A quantum dot of 15 unit cubes in three layers

Layer 1:
· · · ·
A · · ·
B C D E

Layer 2:
· · F ·
· G H I
J K L ·

Layer 3:
· · · ·
· · · M
· N · O

Layers are stacked along z, with x to the right and y up the page. Bound the lowest eigenvalue λ of the continuum −∇² in the union of A to O, with ψ = 0 on its surface. How much does λ rise when one cube is removed?

Bounds, including those on each rise, are rounded outwards (lower ones down, upper ones up). Gaps and rises come from the printed bounds.

Enlarging the dot lowers λ, so the enclosing 4×3×3 box gives λ ≥ π²(1/16 + 1/9 + 1/9) ≥ 2.810. The ball of the same volume 15, with a radius just under 1.5300, lies lower too (Faber–Krahn), so λ ≥ π²/1.5300² ≥ 4.216. Along a wall-to-wall chord of length ℓ, the kinetic energy is at least π²/ℓ² per unit probability. Summed over the axis-parallel chords through a point, 1/ℓ² is 1/9 + 1/9 + 1/4 = 17/36 in K and L; 1/16 + 1/4 + 1/4 = 9/16 in B; 1/16 + 1/9 + 1 = 169/144 in C; 1/9 + 1/9 + 1 = 11/9 in H; 1/16 + 1/4 + 1 = 21/16 in D; 1/9 + 1/4 + 1 = 49/36 in G, I and J; and no less in A, E, F, M, N and O. So λ ≥ 17π²/36 ≥ 4.660.

A plane section, which costs at least its own lowest level (certified separately), can replace two of the chords. Each cube then pays for its section and for the chord normal to it.

normal | sections and their lower bounds | a cheapest cube | λ ≥
x | CGKN 8.10; DFHL 9.35; ABJ, IMO 9.58; E 19.73 | C: 8.10 + π²/16 | 8.71
y | BCDEJKLN 3.21; GHIM 9.35; A, F, O 19.73 | L: 3.21 + π²/9 | 4.30
z | FGHIJKL 4.16; ABCDE 9.31; MO 12.33; N 19.73 | K: 4.16 + π²/9 | 5.25

The inscribed 3×1×2 box BCDJKL gives λ ≤ 49π²/36 ≤ 13.44. A better trial state mixes the normalized ground states of four boxes, each extended by zero: u₁ on BCDJKL (3×1×2, level 13.44), u₂ on GHKL (2×2×1, level 14.81), u₃ on CKN (1×1×3, level 20.84) and u₄ on AB (1×2×1, level 22.21). Where they overlap, (∫uᵢuⱼ, ∫∇uᵢ·∇uⱼ) is (0.291, 1.77) for u₁u₂; (0.580, 7.01) for u₁u₃; (0.129, 0.779) for u₁u₄; (0.258, 1.56) for u₂u₃. These are rounded to the safe side, and ψ = 10u₁ + 7u₂ + u₃ + u₄ has ∫ψ² ≥ 209.532 and ∫|∇ψ|² ≤ 2538.16, so λ ≤ 12.12.

Hersch's method gives each shared face its own number p, and adds p∫ψ² over that face to the energy on one side and −p∫ψ² on the other, which changes nothing in total. Each cube then separates into intervals with these Robin coefficients at their ends (∞ at walls), and λ is at least the lowest cube's level. The table gives each interval's two coefficients and its ground state, with rounded constants and coordinates measured within the cube, and adds up the exact levels, each rounded down.

cube | x ends: ground state | y | z | level ≥
A | (∞, ∞): sin(πx) | (−3.1, ∞): sinh(3.09(1−y)) | (∞, ∞): sin(πz) | 9.86 − 9.54 + 9.86 = 10.18
B | (∞, −0.4): sin(1.26x) | (∞, 3.1): sin(2.47y) | (∞, −0.2): sin(1.43z) | 1.59 + 6.09 + 2.05 = 9.73
C | (0.4, 0.3): cos(0.812x − 0.46) | (∞, ∞): sin(πy) | (∞, −1.2): sinh(0.790z) | 0.65 + 9.86 − 0.63 = 9.88
D | (−0.3, 3.1): sin(0.968(1−x) + 0.30) | (∞, ∞): sin(πy) | (∞, −1.3): sinh(0.978z) | 0.93 + 9.86 − 0.96 = 9.83
E | (−3.1, ∞): sinh(3.09(1−x)) | (∞, ∞): sin(πy) | (∞, ∞): sin(πz) | −9.54 + 9.86 + 9.86 = 10.18
F | (∞, ∞): sin(πx) | (−3.1, ∞): sinh(3.09(1−y)) | (∞, ∞): sin(πz) | 9.86 − 9.54 + 9.86 = 10.18
G | (∞, 0.4): sin(1.79x) | (−1.9, ∞): sinh(1.80(1−y)) | (∞, ∞): sin(πz) | 3.20 − 3.24 + 9.86 = 9.82
H | (−0.4, 2.4): sin(0.783(1−x) + 0.32) | (−1, 3.1): sinh(0.773(1−y) + 0.25) | (∞, ∞): sin(πz) | 0.61 − 0.60 + 9.86 = 9.87
I | (−2.4, ∞): sinh(2.36(1−x)) | (∞, ∞): sin(πy) | (∞, 2.5): sin(2.38z) | −5.56 + 9.86 + 5.66 = 9.96
J | (∞, −1.8): sinh(1.68x) | (∞, ∞): sin(πy) | (0.2, ∞): sin(1.69(1−z)) | −2.82 + 9.86 + 2.85 = 9.89
K | (1.8, 0.6): cos(1.35x − 0.93) | (∞, 1.9): sin(2.27y) | (1.2, 3.1): sin(1.69(1−z) + 0.50) | 1.81 + 5.14 + 2.85 = 9.80
L | (−0.6, ∞): sin(1.05(1−x)) | (∞, 1): sin(2.03y) | (1.3, ∞): sin(2.12(1−z)) | 1.10 + 4.11 + 4.49 = 9.70
M | (∞, ∞): sin(πx) | (3.1, ∞): sin(2.47(1−y)) | (−2.5, ∞): sinh(2.46(1−z)) | 9.86 + 6.09 − 6.08 = 9.87
N | (∞, ∞): sin(πx) | (∞, ∞): sin(πy) | (−3.1, ∞): sinh(3.09(1−z)) | 9.86 + 9.86 − 9.54 = 10.18
O | (∞, ∞): sin(πx) | (∞, −3.1): sinh(3.09y) | (∞, ∞): sin(πz) | 9.86 − 9.54 + 9.86 = 10.18

Hence λ ≥ 9.70, set by L, which beats the planes' 8.71. Subdividing tightens this. Each row below uses the optimal p on its grid for the lower bound, and Rayleigh–Ritz with piecewise triquadratic functions for the upper one. Graded parts grow as 1:3:5 from both ends.

parts per side | numbers p | functions | lower | upper | gap/upper | time
1 | 17 | 35 | 9.83 | 11.18 | 12% | 7 ms
2 equal | 248 | 567 | 10.10 | 10.98 | 8.0% | 30 ms
4 equal | 2432 | 5999 | 10.45 | 10.87 | 3.9% | 0.3 s
4 graded | 2432 | 5999 | 10.56 | 10.85 | 2.7% | 0.4 s
6 graded | 8712 | 22055 | 10.68 | 10.83 | 1.4% | 2.9 s

Removing a cube can only raise λ. The same method encloses the new level, here for seven of the cubes, favouring the well-occupied ones, beside the (uncertified) probability that each held before. Rises are measured from [10.68, 10.83].

removed | probability | lower | upper | rise
B, which cuts off A | 3.0% | 10.94 | 11.24 | 1.0% to 5.3%
C | 12% | 12.53 | 12.86 | 15% to 21%
D, which cuts off E | 5.6% | 11.58 | 11.93 | 6.9% to 12%
G | 8.0% | 12.45 | 12.63 | 14% to 19%
I, which cuts off MO | 0.1% | 10.60 | 10.88 | at most 1.9%
K, which cuts off N | 41% | 15.47 | 15.89 | 42% to 49%
L | 18% | 12.72 | 13.04 | 17% to 23%